Certified correlations of the spin-(½, 3/2, ½) Heisenberg three-leg ladder

Each cell n ∈ ℤ has spins aₙ, bₙ and cₙ of lengths ½, 3/2 and ½ (ħ = 1), and

H = Σₙ [aₙ·aₙ₊₁ + bₙ·bₙ₊₁ + cₙ·cₙ₊₁ + 0.5 (aₙ·bₙ + bₙ·cₙ)].

Bound the mean of O = bₙ·bₙ₊₁, averaged over n, in every ground state, and then other correlations.

Bounds, including those on probabilities, are rounded outwards (lower ones down, upper ones up). Widths and probabilities come from the printed bounds.

The spectrum of O runs from −3.75 to 2.25. A matrix-product state of bond dimension χ = 48 has energy at most U = −4.2716 per cell. A ground state of H is a trial state for H + tΣₙO, so if that operator's energy is at least L(t), then t⟨O⟩ ≥ L(t) − U.

For t = −1, that operator is the sum of the translates of

K = a₁·a₂ + c₁·c₂ + 0.25 a₁·b₁ + 0.25 a₂·b₂ + 0.25 b₁·c₁ + 0.25 b₂·c₂.

The lowest sectors of K begin at −1.966 for total spin 0, −1.914 for 1 and −1.796 for 2. The lowest is a root of 16λ³ + 20λ² − 22λ + 1. So ⟨O⟩ ≤ (−1.966 + 4.2716)/(−1) ≤ −2.305.

Averaged over translations, any state's density matrix on the consecutive sites b₁, c₁, a₂, b₂, c₂, a₃, b₃, c₃, a₄ (written b₁…a₄) has equal marginals on its first and last six spins. Minimizing the energy over all such matrices, at round values of t picked with hindsight from the optimization below, gives:

t | L(t) | ⟨O⟩
−2 | −3.402 | ≤ −0.434
−1 | −1.695 | ≤ −2.576
−0.5 | −3.056 | ≤ −2.431
2 | −10.301 | ≥ −3.015
5 | −19.183 | ≥ −2.983
10 | −34.107 | ≥ −2.984

With t optimized for each side, and shown rounded, the interval closes as follows. Each row rests on separate certificates, which are not printed. At infinite t, H drops out, which leaves a bound on O alone, such as an end of its spectrum. Any |t| of 100 or more is also shown as infinite. Widths are fractions of the operator's spectral range.

best cluster tried of each length, by L(0) | L(0) | best t (lower, upper) | ⟨O⟩ | width | time
a₁…c₂ | −5.50001 | ∞, −1.0473 | −3.75 to −2.353 | 23% | 0.2 s
b₁…b₃ | −4.794 | ∞, −1.032 | −3.001 to −2.390 | 10% | 0.4 s
a₁…b₃ | −4.650 | ∞, −1.022 | −3.000 to −2.482 | 8.6% | 1 s
b₁…a₄ | −4.474 | 6.3, −1.013 | −2.982 to −2.577 | 6.8% | 5 s

Without any U, b₁…a₄ allows −3.001 to 2.25; with U = −3.49999 (χ = 1), −3.001 to −1.843; with U = −3.96 (χ = 2), −3.001 to −2.279; with U = −4.082 (χ = 4), −2.999 to −2.395; with U = −4.219 (χ = 8), −2.989 to −2.526.

The same method bounds other means. The last two columns, from the density matrix that gives L(0) and from the trial state, are uncertified.

operator | spectral range | proved on b₁…a₄ | width | at L(0) | trial state
aₙ·aₙ₊₁ | 1 | −0.500 to −0.222 | 28% | −0.423 | −0.386
bₙ·bₙ₊₁ | 6 | −2.982 to −2.577 | 6.8% | −2.866 | −2.718
aₙ·bₙ | 2 | −1.151 to −0.033 | 56% | −0.753 | −0.781
cₙ·aₙ₊₁ | 1 | −0.455 to 0.102 | 56% | −0.184 | −0.195
aₙ·cₙ | 1 | −0.127 to 0.25 | 38% | 0.175 | 0.194
bₙ·aₙ₊₁ | 2 | −0.003 to 0.75 | 38% | 0.617 | 0.639
aₙ·bₙ₊₁ | 2 | −0.046 to 0.75 | 40% | 0.655 | 0.639
cₙ·aₙ₊₂ | 1 | −0.151 to 0.25 | 40% | 0.175 | 0.177
bₙ·aₙ₊₂ | 2 | −1.021 to 0.076 | 55% | −0.619 | −0.585

These averages over n have consequences. The spins bₙ and bₙ₊₁ are entangled for at least some n, as −2.577 < −2.25, the limit for separable states. The spins aₙ and bₙ add up to 1 with mean probability 39.1 to 95.1%. The signs of ⟨cₙ·aₙ₊₁⟩, ⟨aₙ·cₙ⟩, ⟨bₙ·aₙ₊₁⟩, ⟨aₙ·bₙ₊₁⟩, ⟨cₙ·aₙ₊₂⟩ and ⟨bₙ·aₙ₊₂⟩ stay open.